The monomer–dimer gas on the simple cubic lattice with two types of bond

The infinite simple cubic lattice has sites A and B in each cell (r₁,r₂,r₃). With a bare letter meaning cell 0, the bonds of type 1 are the translates of A–A(0,1,0), A–A(0,0,1), A–B and A–B(−1,0,0); those of type 2 are the translates of B–B(0,1,0) and B–B(0,0,1). Dimers cover bonds, no two sharing a site, with activity z on type 1 and 2z on type 2, where z = 1. Bound the pressure p = lim (ln Z)/N per site.

Bounds are rounded outwards (lower ones down, upper ones up), and the gaps between them come from the printed numbers.

By Heilmann–Lieb the matching polynomial's roots are real, with squares x ≤ 4×9 = 36, as a path continues along bonds of total weight at most 9. So p is the mean of g(x) = ½ ln(1 + x), whose derivatives alternate in sign. By Godsil, ⟨xᵏ⟩ counts closed walks of length 2k on the tree of self-avoiding paths, each outward step weighted by its activity over z.

From A, the paths of 1, 2, … steps weigh 6, 38, 270, 1894, 13086, and the closed walks of 2, 4, … steps 6, 6² + 4×5 + 2×9 = 74, 6³ + 2×6×38 + 4×5² + 2×9² + 270 = 1204, then 22906 and 480620.
From B, the paths of 1, 2, … steps weigh 10, 74, 522, 3490, 23538, and the closed walks of 2, 4, … steps 10, 10² + 2×5 + 4×2×8 = 174, 10³ + 2×10×74 + 2×5² + 4×2×8² + 522 = 3564, then 79030 and 1837156.
With six rings of 4 bonds per cell, of total weight 25, the mean first departs from that on the tree of all non-reversing paths at k = 4: 51068 − 8×25/2 = 50968.

For k = 0, 1, …, the moments mₖ = ⟨xᵏ⟩ begin 1, 8, 124, 2384, 50968, 1158888, 27411016, 666188888. The means of (36 − x)xᵏ begin 28, 164, 2080, 34856, 675960, 14308952.

A Gauss, Radau or Lobatto rule replaces the spectrum by a few weighted nodes with the same moments up to order K, fixing none, one or both ends of x's range as nodes. The others are the roots of a polynomial that is orthogonal under the weight which vanishes at those ends. The rule integrates a Hermite interpolant of g, whose remainder has one sign, so rules with a node at 0 give lower bounds and the others upper bounds.
K = 1: Lobatto gives (7/9) g(0) + (2/9) g(36), so p ≥ 0.401.
   Gauss gives g(8), so p ≤ 1.099.
K = 2: Radau gives (15/31) g(0) + (16/31) g(31/2), so p ≥ 0.723.
   Radau gives (196/211) g(41/7) + (15/211) g(36) ≈ 0.8942 + 0.1284, so p ≤ 1.023.
K = 3: Lobatto gives (653/1560) g(0) + 0.5546 g(520/41) + (77/2868) g(36) ≈ 0 + 0.725 + 0.048, so p ≥ 0.773.
   Gauss, from the roots of 5x² − 116x + 308, gives 0.7107 g((58 − 4√114)/5) + 0.28927 g((58 + 4√114)/5) ≈ 0.4978 + 0.4413, so p ≤ 0.940.
K = 4: Radau, from the roots of 77x² − 2336x + 13262, gives 0.3108 g(0) + 0.5059 g(7.562) + 0.1833 g(22.78) ≈ 0 + 0.543 + 0.290, so p ≥ 0.833.
   Radau, from the roots of 653x² − 13226x + 28958, gives 0.65174 g(2.497) + 0.33793 g(17.76) + 0.010328 g(36) ≈ 0.408 + 0.495 + 0.019, so p ≤ 0.922.
K = 5: Lobatto, from the roots of 43437x² − 1198655x + 5970502, gives 0.28354 g(0) + 0.49182 g(6.523) + 0.22074 g(21.07) + 0.0039016 g(36) ≈ 0 + 0.4962 + 0.3415 + 0.0070, so p ≥ 0.844.
   Gauss, from the roots of 2061x³ − 77053x² + 692002x − 894868, gives 0.517547 g(1.54938) + 0.3544213 g(11.52824) + 0.1280315 g(24.30860) ≈ 0.242173 + 0.447986 + 0.206844, so p ≤ 0.898.

Gaps are relative to the last row's midpoint, p ≈ 0.875, and K = 9 is skipped.
K | p ≥ | p ≤ | gap/p
6 | 0.861 | 0.892 | 3.5%
7 | 0.864 | 0.884 | 2.3%
8 | 0.870 | 0.882 | 1.4%
10 | 0.8735 | 0.8780 | 0.51%
11 | 0.8739 | 0.8768 | 0.33%
These rules and 11 exact moments took 3 s. The Mayer series begins 4 − 31 + 1192/3 − 6371 ≈ −6001, with growing terms. Over a range of z, K = 8 gives:
z | p ≥ | p ≤
1/4 | 0.44803 | 0.44844
1/2 | 0.6427 | 0.6456
1 | 0.870 | 0.882
2 | 1.121 | 1.153
4 | 1.387 | 1.452
10 | 1.752 | 1.877

The covered share of the sites is ρ = ⟨zx/(1 + zx)⟩. Its derivatives in x alternate too, and the rules without the top node are Padé approximants. These are the first few.
ρ ≤ 8z/(1 + 8z) ≤ 0.8889
ρ ≥ 16z/(2 + 31z) ≥ 0.4848
ρ ≤ (40z + 308z²)/(5 + 116z + 308z²) ≤ 0.8112
ρ ≥ (616z + 9140z²)/(77 + 2336z + 13262z²) ≥ 0.6223
ρ ≤ (16488z + 360860z² + 894868z³)/(2061 + 77053z + 692002z² + 894868z³) ≤ 0.7637
K = 11 gives 0.706 ≤ ρ ≤ 0.720. The Bethe approximation, which ignores rings, gives p ≈ 0.8743, and that is not excluded by the bounds.